Building a superpotential for the Debye-screened Cornell potential for bottom–charm mesons, one function at a time

In the continuum in three dimensions, H = −0.4∇² + V(r), in GeV and GeV⁻¹, for a reduced mass of 1.25, with V(r) = −0.5e^(−0.1r)/r + 2(1 − e^(−0.1r)). Bound the lowest level E with ℓ = 0 and with ℓ = 1 by factorizing H. Errors are relative to the binding energy below V(∞) = 2.

Bounds are rounded outwards (lower ones down, upper ones up). Errors come from the printed numbers, unless stated otherwise.

For ℓ = 0 and any φ(r), let A = d/dr − 1/r + φ. On reduced radial functions H = 0.4A†A + L, where L = V + 0.4(φ′ + 2φ/r − φ²), so E ≥ inf L (Barta), as A†A ≥ 0. If the solution of Au = 0 has a finite norm and energy, it gives the upper bound ⟨L⟩. Maximizing inf L is a convex problem. Of 27 candidate terms, each step adds the one that does best and can be rounded and proved in interval arithmetic, with near ties going to the shorter formula. A few of the others, picked by rank, are compared with it, using unrounded and uncertified optima. The tables give each step's bounds, L at a few radii, and the time to round and prove the lower bound. Errors are measured from the middle of the node count's interval.

1. Alone, a constant leaves an error of 4.3%. Using 1/(5 + r) instead would make it 1.8 times as large, and using e^(−0.2r) instead would make it 1.9 times as large. With φ = 0.9, L = 0.72/r + 1.676 − 0.5e^(−0.1r)/r − 2e^(−0.1r) ≥ 0.131, tightest at r ≈ 1.1. Here u = r exp(−0.9r).
2. Adding e^(−0.2r) removes 98% of the error. That gain would be 97% as large with r/(25 + r²), 95% with r e^(−0.04r²) and under 1% with 1/r. With φ = 1.827 − 1.187e^(−0.2r), L = 1.4616/r + 0.6648284 − 0.5e^(−0.1r)/r − 2e^(−0.1r) − 0.9496e^(−0.2r)/r + 1.8298792e^(−0.2r) − 0.5635876e^(−0.4r) ≥ 0.2071, tightest at r ≈ 0.88. Here u = r exp(−1.827r − 5.935e^(−0.2r)).
3. Adding r/√(1 + r²) removes 94% of the error. That gain would be 95% as large with 1/(2 + r), 81% with r/(4 + r²) and under 1% with 1/r. With φ = 1.793 − 1.1667e^(−0.2r) + 0.02149r/√(1 + r²), φ′ = 0.23334e^(−0.2r) + 0.02149/(1 + r²)^(3/2) and L ≥ 0.208694, tightest at r ≈ 0.30, 1.2 and 2.7.

A validated node count gives 0.20879186 < E < 0.20879187.
step | lower | error | upper | error | L(0.2) | L(0.73) | L(1.4) | L(2.3) | L(4) | time
1 | 0.131 | 4.3% | 0.220 | 0.63% | 0.865 | 0.166 | 0.141 | 0.227 | 0.432 | 7 ms
2 | 0.2071 | 0.094% | 0.2087954 | 0.00020% | 0.2380 | 0.2074 | 0.2081 | 0.2084 | 0.2076 | 30 ms
3 | 0.208694 | 0.0055% | 0.20879205 | 0.000010% | 0.209001 | 0.208823 | 0.208718 | 0.208728 | 0.21031 | 70 ms

Refitting without one term multiplies the final unrounded error by 680 (a constant), 440 (e^(−0.2r)) and 17 (r/√(1 + r²)). At step 2 the dual optimum (uncertified), the lowest-energy distribution that these terms can't rule out, puts probabilities 0.775 and 0.225 at r ≈ 0.896 and 3.59. Its ⟨r⟩ ≈ 1.50 and ⟨V⟩ ≈ −0.149 compare with the true 1.50 and −0.148.

For ℓ = 1, L = V + 0.4(φ′ + 4φ/r − φ²).

1. Alone, a constant leaves an error of 4.7%. Using 1/(10 + r) instead would make it 1.4 times as large, and using e^(−0.1r) instead would make it 1.5 times as large. With φ = 0.9, L = 1.44/r + 1.676 − 0.5e^(−0.1r)/r − 2e^(−0.1r) ≥ 0.538, tightest at r ≈ 2.5. Here u = r² exp(−0.9r).
2. Adding e^(−0.2r) removes 99% of the error. That gain would be 99% as large with r e^(−0.1r). With φ = 1.615 − 1.2726e^(−0.2r), L = 2.584/r + 0.95671 − 0.5e^(−0.1r)/r − 2e^(−0.1r) − 2.03616e^(−0.2r)/r + 1.7460072e^(−0.2r) − 0.647804304e^(−0.4r) ≥ 0.60327, tightest at r ≈ 1.7 and 3.9. Here u = r² exp(−1.615r − 6.363e^(−0.2r)).
3. Adding r e^(−0.25r²) removes 73% of the error. That gain would be 60% as large with r/(4 + r²). With φ = 1.63 − 1.3062e^(−0.2r) + 0.0087r e^(−0.25r²), φ′ = 0.26124e^(−0.2r) + 0.00435(2 − r²)e^(−0.25r²) and L ≥ 0.60371, tightest at r ≈ 2.2 and 4.5.

A validated node count gives 0.60387422 < E < 0.60387424.
step | lower | error | upper | error | L(0.7) | L(1.7) | L(2.6) | L(3.8) | L(6) | time
1 | 0.538 | 4.7% | 0.617 | 0.94% | 1.202 | 0.588 | 0.539 | 0.597 | 0.773 | 5 ms
2 | 0.60327 | 0.043% | 0.6038770 | 0.00020% | 0.6169 | 0.60329 | 0.60365 | 0.60328 | 0.60893 | 30 ms
3 | 0.60371 | 0.012% | 0.60387461 | 0.000027% | 0.60493 | 0.60381 | 0.60378 | 0.60388 | 0.60621 | 70 ms

At step 3 the dual optimum (uncertified), the lowest-energy distribution that these terms can't rule out, puts probabilities 0.08, 0.64 and 0.28 at r ≈ 1.09, 2.17 and 4.52. Its ⟨r⟩ ≈ 2.74 and ⟨V⟩ ≈ 0.299 compare with the true 2.73 and 0.298.

These factorizations alone put the excitation energy between 0.39491 and 0.39519.